Which of P, Q, G, T1 and T2 are needed: 5 electrons in 5 orbitals of NF⁺ at 2.00 Å

NF⁺, with its nuclei 2.00 Å apart along z. We keep 5 electrons in 5 atom-centred combinations of ROHF/cc-pVDZ orbitals of the doublet, and freeze the other 10. They are 1 = s(N), 2 = p(N→F), 3 = p(F→N), 4 = px(N), 5 = py(N).

H = Σ h_pq E_pq + ½ Σ (pq|rs)(E_pq E_rs − δ_qr E_ps), where E_pq = a_p†a_q + b_p†b_q, and a and b annihilate up and down electrons. Our bounds are for this finite model, defined by these rounded integrals, with h_pq = h_qp, (pq|rs) = (qp|rs) = (rs|pq) and all others zero. All energies are in millihartree.
h11 = −3743, h22 = −3336, h33 = −2157, h44 = −3349, h55 = −3275, h12 = −135, h13 = −56, h23 = −79
(11|11) = 735, (11|22) = 685, (11|33) = 262, (11|44) = 721, (11|55) = 697, (22|22) = 750, (22|33) = 318, (22|44) = 680, (22|55) = 657, (33|33) = 920, (33|44) = 273, (33|55) = 272, (44|44) = 781, (44|55) = 677, (55|55) = 728
(12|12) = 128, (13|13) = 1, (14|14) = 145, (15|15) = 140, (23|23) = 6, (24|24) = 42, (25|25) = 40, (35|35) = 1, (45|45) = 38
(11|12) = −39, (11|13) = 5, (11|23) = −10, (22|12) = 45, (22|13) = 4, (22|23) = −2, (33|12) = 51, (33|13) = −18, (33|23) = −15, (44|12) = 9, (44|13) = 2, (44|23) = −8, (55|12) = 7, (55|13) = 2, (55|23) = −7
(12|13) = −5, (12|23) = 8, (13|23) = 2, (14|24) = 18, (14|34) = −1, (15|25) = 16, (15|35) = −1, (24|34) = −1, (25|35) = −1

We want the energy E of the lowest doublet to within 3. In which order should the standard conditions be added, and which make others redundant? The variational 2-RDM (two-electron reduced density matrix) lower bound, or bootstrap, is a semidefinite program. Its unknowns are the one- and two-body moments (expectation values), and it minimizes ⟨H⟩ under conditions that the true state meets. The moments that it finds, the minimizer, need not be those of any state. They can be taken real, and averaged over spin rotations and the changes of orbitals' signs that leave H unchanged. For an open shell, averaging over rotations makes the program smaller but the bound weaker. They obey the sum rules ⟨N⟩ = 5, ⟨E_pq N⟩ = 5⟨E_pq⟩ and ⟨S²⟩ = ¾. The usual conditions are ⟨O†O⟩ ≥ 0 for every O that removes two electrons (the P condition), adds two (Q) or moves one (G), and each splits into a singlet and a triplet block by the spin of O. We start with Q alone. We leave aside doublet T2, which is by far the largest block. At each step we try several further conditions, and keep the cheapest that meets the target, or else the cheapest that gains at least two thirds as much as the best.

For orbital 1, say, α1 = a1†a1, β1 = b1†b1, α1′ = 1 − α1, n1 = E11, m1 = 2 − n1, q1 = n1 − 1, S1 is its spin, and z1, s1 and d1 project on zero, single and double occupation. A configuration lists the number of electrons in each orbital. The upper bound comes from a truncated configuration-interaction (CI) trial state, here CI in the configurations 21110, 22010, 20210, 01112, 12110, 02012, 11210 and 00212, at −11393.810. Its main configurations, with their weights rounded down, are 21110 86.4%, 22010 7.4%, 20210 3.3%, 01112 1.6%, 12110 0.83%, 02012 0.14%. We build several such states with the help of full CI, which is affordable here, and pick one with a small error. Full CI also guides the search, by showing how much is left to gain. Numbers are computed in floating point unless they are called proved. Proved bounds are rounded outwards. Unproved energies and gains can be off by 1 in their last digit, as we round them so that they add up. Working uses the printed numbers, an expectation value given without working uses the unrounded moments, and a 0 may be a small number rounded.

Step 1. Q alone gives −12525.910, which leaves a gap of 1132.100. We show a few of the moments, rounded, in units of 10⁻³. We mostly pick ones that differ a lot from the trial state's, or that a test below depends on.
moment | meaning | trial state | minimizer
n5 | electrons in py(N) | 37 | 2000
q3 | excess electrons in p(F→N) | −41 | −1432
s3 | p(F→N) singly occupied | 889 | 2432
q3q4 | excess electrons in p(F→N) times excess electrons in px(N) | 0 | 5796
S3·S4 | spin correlation of p(F→N) and px(N) | −251 | −1521
E31 | an electron from s(N) to p(F→N) | −5 | 134
E32² | a pair from p(N→F) to p(F→N) | 102 | 0
Against the trial state, the minimizer changes the terms of H that move no electrons by −1209.80. Among the others, it saves most on moving an electron from s(N) to p(F→N) (−17.64).

To find the numbered tests, we scan thousands of simple inequalities at the minimizer, and pick a few that it breaks, favouring short ones with a large estimated gain.

(1) X = α4 − α3 − β3 takes integer values, so X(X − 1) ≥ 0.
⟨½X(X − 1)⟩ = ⟨α3 + β3 + α3β3 − α3α4 − β3α4⟩ = −216 + (−216) + (−1432) − 459 − 1473 = −3796, which is impossible. The trial state gives 514.

(2) This tests the spins and occupations of p(F→N) with the G operators u = α3 and v = β3′.
⟨u†u⟩ = ⟨α3⟩ = ⟨½ + ½ q3⟩ = 500 + ½(−1432) = −216, which is already impossible
⟨v†v⟩ = ⟨β3′⟩ = ⟨½ − ½ q3⟩ = 500 − ½(−1432) = 1216
⟨u†v⟩ = ⟨α3 − α3β3⟩ = ⟨½ s3⟩ = ½(2432) = 1216
For O = u − v, ⟨O†O⟩ = −216 + 1216 − 2(1216) = −1432, which is impossible. The trial state gives 111.

Erdahl's T1 condition is ⟨O†O + OO†⟩ ≥ 0 for any sum O of products of three annihilators. The three-body terms cancel. T2 is like T1, but for products of a creator followed by two annihilators. Doublet or quartet limits O to that spin.
A condition's cost is its number of Lagrange multipliers: one for an equation or inequality, and r(r + 1)/2 for each spin block with r rows, which makes 1000 for P, Q and G. Its least eigenvalue is that of its matrix at the current minimizer, in the moments' units, with a row for each distinct product of operators. Its gain is the rise in the bound when we add it and solve again.
condition | cost | least eigenvalue | gain
singlet P | 120 | −1500 | 1023.632
triplet P | 55 | −257 | 318.209
singlet G | 325 | −3741 | 1024.522
triplet G | 325 | −1748 | 768.694
doublet T1 | 820 | −1500 | 1041.966
quartet T1 | 55 | −257 | 249.671
quartet T2 | 1275 | −1750 | 828.296
We keep singlet P, and the gap falls to 108.468.

Step 2.
moment | meaning | trial state | minimizer
s2 | p(N→F) singly occupied | 881 | −50
q3q4 | excess electrons in p(F→N) times excess electrons in px(N) | 0 | 2133
S2·S5 | spin correlation of p(N→F) and py(N) | 0 | 504
S3·S4 | spin correlation of p(F→N) and px(N) | −251 | 656
E21² | a pair from s(N) to p(N→F) | 0 | −1106

(3) X = 2 q3 − q2 − q4 takes integer values, so X² ≥ X.
⟨X⟩ = ⟨2 q3 − q2 − q4⟩ = 2(−43) − (−418) − (−13) = 345
⟨X²⟩ = ⟨6 − s2 − 4 s3 − s4 − 4 q2q3 + 2 q2q4 − 4 q3q4⟩ = 6000 − (−50) − 4(931) − 467 − 4(−788) + 2(−1205) − 4(2133) = −5931
⟨½X(X − 1)⟩ = ½(−5931) − ½(345) = −3138, which is impossible. The trial state gives 568.

(4) This tests the spins and occupations of p(N→F), p(F→N) and py(N) with the T2 operators u = b2†a2a3 and v = b5†a3a5, writing (u,v) for ⟨u†v + vu†⟩.
(u,u) = ⟨α2β2′α3 + α2′β2α3′⟩ = ⟨½ s2 + ⅔ S2·S3⟩ = ½(−50) + ⅔(−505) ≈ −362, which is already impossible
(v,v) = ⟨α3α5β5′ + α3′α5′β5⟩ = ⟨½ n5 − d5 + ⅔ S3·S5⟩ = ½(842) − 443 + ⅔(−70) ≈ −69, which is already impossible
(u,v) = ⟨a2†b5†b2a5⟩ = ⟨−⅔ S2·S5⟩ = −⅔(504) = −336
For O = 2u + v, (O,O) = 4(−362) + (−69) + 4(−336) = −2861, which is impossible. The trial state gives 198.

condition | cost | least eigenvalue | gain
triplet P | 55 | −237 | 22.361
singlet G | 325 | −1042 | 38.925
triplet G | 325 | −522 | 61.161
doublet T1 | 820 | −532 | 81.484
quartet T1 | 55 | −415 | 45.283
quartet T2 | 1275 | −650 | 97.464
We keep doublet T1, and the gap falls to 26.984.

Step 3.
moment | meaning | trial state | minimizer
n5 | electrons in py(N) | 37 | 417
q2 | excess electrons in p(N→F) | 51 | −82
s4 | px(N) singly occupied | 1000 | 747
z1 | s(N) empty | 18 | 72
E41² | a pair from s(N) to px(N) | 0 | −129

(5) The spin of s(N) can't pair fully with p(N→F) and py(N) at once. They have spin j ≤ 1, and its product with a spin ½ is at least −(j + 1)/2. So S1·(S2 + S5) ≥ −s1.
⟨s1 + S1·S2 + S1·S5⟩ = −63 + (−8) + 1 = −70, which is impossible. The trial state gives 8.7.

(6) This tests a diagonal element of T1 on s(N), p(N→F) and p(F→N), with u = a1a2a3.
(u,u) = ⟨α1α2α3 + α1′α2′α3′⟩ = ⟨¼ + ¼ q2 + ¼ q3 − ¼ m1q2 − ¼ m1q3 + ¼ q2q3 + ⅓ S1·S2 + ⅓ S1·S3 + ⅓ S2·S3⟩ = 250 + ¼(−82) + ¼(−55) − ¼(45) − ¼(−4) + ¼(−74) + ⅓(−8) + ⅓(−9) + ⅓(−581) ≈ −12.3, which is impossible. The trial state gives 25.

condition | cost | least eigenvalue | gain
triplet P | 55 | 2.7 | 0.000
singlet G | 325 | −9.0 | 0.524
triplet G | 325 | −50 | 14.406
quartet T1 | 55 | −12 | 0.779
quartet T2 | 1275 | −69 | 20.460
The last addition has cut the gain of triplet P from 22.361 to 0.000. We keep triplet G, and the gap falls to 12.578.

Step 4. The unit is now 10⁻⁴.
moment | meaning | trial state | minimizer
n5 | electrons in py(N) | 367 | 1961
s4 | px(N) singly occupied | 10000 | 9107
S3·S4 | spin correlation of p(F→N) and px(N) | −2510 | −2759
S3·S5 | spin correlation of p(F→N) and py(N) | 0 | −422
E21 | an electron from s(N) to p(N→F) | 776 | 878
Against the trial state, the minimizer changes the terms of H that move no electrons by +3.44. Among the others, it saves most on moving an electron from s(N) to p(N→F) (−4.87), then a pair from s(N) to px(N) (−4.71), then a pair from s(N) to p(N→F) (−3.13).

(7) This tests a diagonal element of T1 on p(N→F), p(F→N) and px(N), with u = a2a3a4.
(u,u) = ⟨α2α3α4 + α2′α3′α4′⟩ = ⟨¼ + ¼ q2q3 + ¼ q2q4 + ¼ q3q4 + ⅓ S2·S3 + ⅓ S2·S4 + ⅓ S3·S4⟩ = 2500 + ¼(−967) + ¼(−206) + ¼(176) + ⅓(−5940) + ⅓(1811) + ⅓(−2759) ≈ −45, which is impossible. The trial state gives 14.

(8) This tests the spins and occupations of p(N→F), p(F→N) and px(N) with the T2 operators u = b3†a2a3, v = b4†a2a4 and w = b5†a2a5.
(u,u) = ⟨α2α3β3′ + α2′α3′β3⟩ = ⟨½ s3 + ⅔ S2·S3⟩ = ½(8948) + ⅔(−5940) = 514
(v,v) = ⟨α2α4β4′ + α2′α4′β4⟩ = ⟨½ s4 + ⅔ S2·S4⟩ = ½(9107) + ⅔(1811) ≈ 5761
(w,w) = ⟨α2α5β5′ + α2′α5′β5⟩ = ⟨½ n5 − d5 + ⅔ S2·S5⟩ = ½(1961) − 233 + ⅔(219) = 893.5
(u,v) = ⟨−a3†b4†b3a4⟩ = ⟨⅔ S3·S4⟩ = ⅔(−2759) ≈ −1839
(u,w) = ⟨−a3†b5†b3a5⟩ = ⟨⅔ S3·S5⟩ = ⅔(−422) ≈ −281
(v,w) = ⟨−a4†b5†b4a5⟩ = ⟨⅔ S4·S5⟩ = ⅔(137) ≈ 91
For O = 3u + v + w, (O,O) = 9(514) + 5761 + 893.5 + 6(−1839) + 6(−281) + 2(91) = −1257.5, which is impossible. The trial state gives 923.

condition | cost | least eigenvalue | gain
triplet P | 55 | 116 | 0.000
singlet G | 325 | −58 | 0.287
quartet T1 | 55 | −45 | 0.034
quartet T2 | 1275 | −307 | 6.437
We keep quartet T2, and the gap falls to 6.141.

Step 5.
moment | meaning | trial state | minimizer
n5 | electrons in py(N) | 367 | 2664
s4 | px(N) singly occupied | 10000 | 8184
q4n5 | excess electrons in px(N) times electrons in py(N) | 0 | −1773
S1·S4 | spin correlation of s(N) and px(N) | 16 | 128
E41² | a pair from s(N) to px(N) | 0 | −571

(9) X = β2 + β3 + β4 + β5 − α1′ − 1 takes integer values, so X(X − 1) ≥ 0.
⟨½X(X − 1)⟩ = ⟨1 + 2 α1′ − β2 − β3 − β4 − β5 − α1′β2 − α1′β3 − α1′β4 − α1′β5 + β2β3 + β2β4 + β2β5 + β3β4 + β3β5 + β4β5⟩ = 10000 + 2(312) − 5074 − 4786 − 4120 − 1332 − 228 − 141 − 196 − 230 + 313 + 2472 + 786 + 1251 + 298 + 260 = −103, which is impossible. The trial state gives 28.

T2′ extends T2 by letting each of its two squares add its own single annihilators, on any of the same orbitals, to O.
(10) This tests the spins and occupations of s(N) and px(N) with the T2′ operators u = b1†a1b4, v = α1′a4 and w = β1′a4.
(u,u) = ⟨α1β1′β4 + α1′β1β4′⟩ = ⟨½ m1 − z1 − ⅔ S1·S4⟩ = ½(624) − 239 − ⅔(128) ≈ −12.3, which is already impossible
(v,v) = ⟨α1′α4 + α1′α4′⟩ = ⟨½ m1⟩ = ½(624) = 312
(w,w) = ⟨β1′α4 + β1′α4′⟩ = ⟨½ m1⟩ = ½(624) = 312
(u,v) = ⟨−a1†b4†b1a4⟩ = ⟨⅔ S1·S4⟩ = ⅔(128) ≈ 85
(u,w) = ⟨a1†b4†b1a4⟩ = ⟨−⅔ S1·S4⟩ = −⅔(128) ≈ −85
(v,w) = ⟨α1′β1′⟩ = ⟨z1⟩ = 239
For O = 2u − v + w, (O,O) = 4(−12.3) + 312 + 312 − 4(85) + 4(−85) − 2(239) ≈ −583, which is impossible. The trial state gives 150.

condition | cost | least eigenvalue | gain
triplet P | 55 | 107 | 0.000
singlet G | 325 | −31 | 0.481
quartet T1 | 55 | 46 | 0.000
The last addition has raised the gain of singlet G from 0.287 to 0.481. We keep singlet G, and the gap falls to 5.660.

We stop here, at our limit of five steps.

The bound falls short of the target.

We are left with singlet Q, triplet Q, singlet P, doublet T1, triplet G, quartet T2 and singlet G, which cost 3040 and leave 5.660. For comparison, P, Q and G leave 17.529, and all nine blocks leave 5.660. Adding all of T2′ to those, at a cost of 10455, would leave 1.129.

For the member of the multiplet with Sz = S, which S₊ annihilates, instead of the average over rotations, P, Q and G alone would cost 2795 and leave an energy gap of 5.850.

For the conditions that we kept, the Lagrange multipliers write H as a constant plus terms with nonnegative expectation values (a sum-of-squares certificate, too long to print). Rounding them and the trial state, checking in exact arithmetic and rounding the result outwards proves −11399.471 ≤ E ≤ −11393.810.
Evaluating the certificate in the trial state shows where the remaining gap is, rounded so as to add up: 2.529 in singlet Q, 0.204 in singlet P, 0.285 in doublet T1, 0.381 in triplet G, 1.608 in quartet T2 and 0.653 in singlet G. The other condition has under 0.001. Full CI gives −11394.678, so 0.868 of the gap is the trial state's own error.